Is there a gap in a qubit chain with the moves 010 ↔ 100 and 011 ↔ 110?

Each site of an infinite chain has the states |0⟩, |1⟩, and H = Σhᵢ, where hᵢ acts on 3 consecutive sites as P₁ + P₂ + (1/2)P₃, with orthogonal projectors on
P₁: |010⟩ − 2|100⟩
P₂: |011⟩ − 2|110⟩
P₃: the span of |001⟩, |101⟩, |111⟩
Bound Δ, the infimum of the positive spectrum over all finite defects and domain walls between zero-energy states.

All bounds are rounded outwards (lower ones down, upper ones up). The percentage width comes from the printed bounds, as does the percentage after “at least”, which is rounded down.

The moves conserve the count N(1). Up to period 3, the repeating pattern on which no term acts is 0.

Upper bounds. H maps a finite defect in such patterns only to other shapes and positions of it, and any positive level among these is at least Δ (z is the Bloch phase per step, tried at ±1). A search of hundreds of defects for low levels gave this example:
- …000 1 000… only hops, in steps of 1. On it 10H = 15 − 4z − 4z⁻¹. At z = 1 this is 7/10.

On 4 sites, h₁+h₂ splits the strings on which it acts into connected classes:
0001: 1/2
0010 0100 1000: [[7,−4,0], [−4,10,−4], [0,−4,8]]/10, characteristic polynomial 50x³ − 125x² + 87x − 16, eigenvalues 0.292, 0.752, 1.46
0011 0110 1010 1100: [[7,−4,0,0], [−4,10,0,−4], [0,0,7,−4], [0,−4,−4,16]]/10, characteristic polynomial (10x² − 15x + 4)(10x² − 25x + 11), eigenvalues (15 − √65)/20, (25 − √185)/20, (15 + √65)/20, (25 + √185)/20
0101 1001 (and 2 more with this spectrum): [[7,−4], [−4,13]]/10, eigenvalues 1/2, 3/2
1111: 1

On 5 sites, h₁+h₂+h₃ has these lowest classes:
00001: 1/2
00010 00100 01000 10000: [[7,−4,0,0], [−4,15,−4,0], [0,−4,10,−4], [0,0,−4,8]]/10, characteristic polynomial 100x⁴ − 400x³ + 533x² − 277x + 48, eigenvalues 0.373, 0.585, 1.18, 1.86
00011 00110 01010 01100 10010 10100 11000: [[7,−4,0,0,0,0,0], [−4,15,0,−4,0,0,0], [0,0,9,−4,−4,0,0], [0,−4,−4,18,0,0,−4], [0,0,−4,0,15,−4,0], [0,0,0,0,−4,15,−4], [0,0,0,−4,0,−4,16]]/10, eigenvalues 0.462, 0.565, 1.07, 1.26, …
00101 01001 10001: [[12,−4,0], [−4,15,−4], [0,−4,13]]/10, characteristic polynomial 100x³ − 400x² + 499x − 194, eigenvalues 0.792, 1.25, 1.96
00111 01101 10101 11001: [[12,−4,0,0], [−4,15,0,−4], [0,0,12,−4], [0,−4,−4,21]]/10, characteristic polynomial (10x² − 25x + 14)(10x² − 35x + 26), eigenvalues (25 − √65)/20, (35 − √185)/20, (25 + √65)/20, (35 + √185)/20
01011 01110 10011 10110 11010 11100: [[9,−4,−4,0,0,0], [−4,15,0,0,−4,0], [−4,0,15,−4,0,0], [0,0,−4,15,0,−4], [0,−4,0,0,15,−4], [0,0,0,−4,−4,21]]/10, eigenvalues 1/2, 11/10 (×2), 19/10 (×2), 5/2

A short certificate, checked exactly, is M = 0.2{h₁,h₂} + 0.8{h₂,h₃} + {h₁,h₃} + ΣᵢΣ_P aᵢ(P) g(P) Pᵢ ≥ 0, where h = Σg(P) P:
projector | g | a₁, a₂, a₃ | g − Σa
P₁ | 1 | 0.1, 0.4, −0.17 | 0.67
P₂ | 1 | 0.6, −0.1, −0.17 | 0.67
P₃ | 1/2 | −0.36, 0.18, 0.01 | 0.67
The anticommutators have total weight 1 at each distance up to 2, as in H², and farther terms commute and have products ≥ 0. So the translates of M add up to at most H² − 0.67H, and Δ ≥ 0.67.

Lower bounds. Let εₘ be the least nonzero level of m consecutive terms with open ends. Terms more than 2 apart commute, so their products are ≥ 0, and ‖h‖ ≤ 1. Squaring the block and adding its translates, as Knabe did, then gives Δ ≥ (mεₘ − 2²)/(m − 2), which no length below makes positive. More flexibly, a semidefinite program makes Σᵢⱼhᵢhⱼ/(m − |i − j|) − γΣhᵢ/m + Y⊗1 − 1⊗Y ≥ 0 on the block, where Y acts on the excited states of m − 1 terms, within each class of strings that they connect. Over all translates Y cancels and only distant products are missing, so H² ≥ γH and Δ ≥ γ.
m | largest matrix | εₘ ≥ | in the class of | unknowns in Y | γ | seconds
3 | 7 | 0.3734 | 00010 | 27 | 0.699999 | 0.06
4 | 13 | 0.4016 | 000010 | – | not run | 0.01
5 | 24 | 0.4098 | 0000010 | – | not run | 0.01
6 | 46 | 0.4116 | 00000010 | – | not run | 0.03
7 | 86 | 0.4120 | 000000010 | – | not run | 0.05
8 | 166 | 0.4121 | 0000000010 | – | not run | 0.1
9 | 314 | 0.4121 | 00000000010 | – | not run | 0.5

What mattered at m = 3. Each version of that inequality is limited by a worst block state (uncertified), whose products at distance 0, 1, … add up to about the best γ, in units of its energy. With Y = 0 it has 39, 59, 2% of its energy on successive terms, whereas Y forces equal shares.
version | % of its energy in the leading parts of h | products by distance | γ
Y = 0 | P₁: 86, P₃: 14 | 0.928, −0.814, 0.130 | 0.243
full | P₃: 71, P₁: 29 | 0.643, −0.514, 0.571 | 0.699999

So 0.699999 ≤ Δ ≤ 7/10, a width of under 0.001% of the upper bound. The level ε₉ ≤ 0.4122, with 34, 53, 10, 2, 1, <1, ≈0, ≈0, ≈0% of its energy on successive terms, lies at least 41% below Δ: the ends put it inside the bulk gap.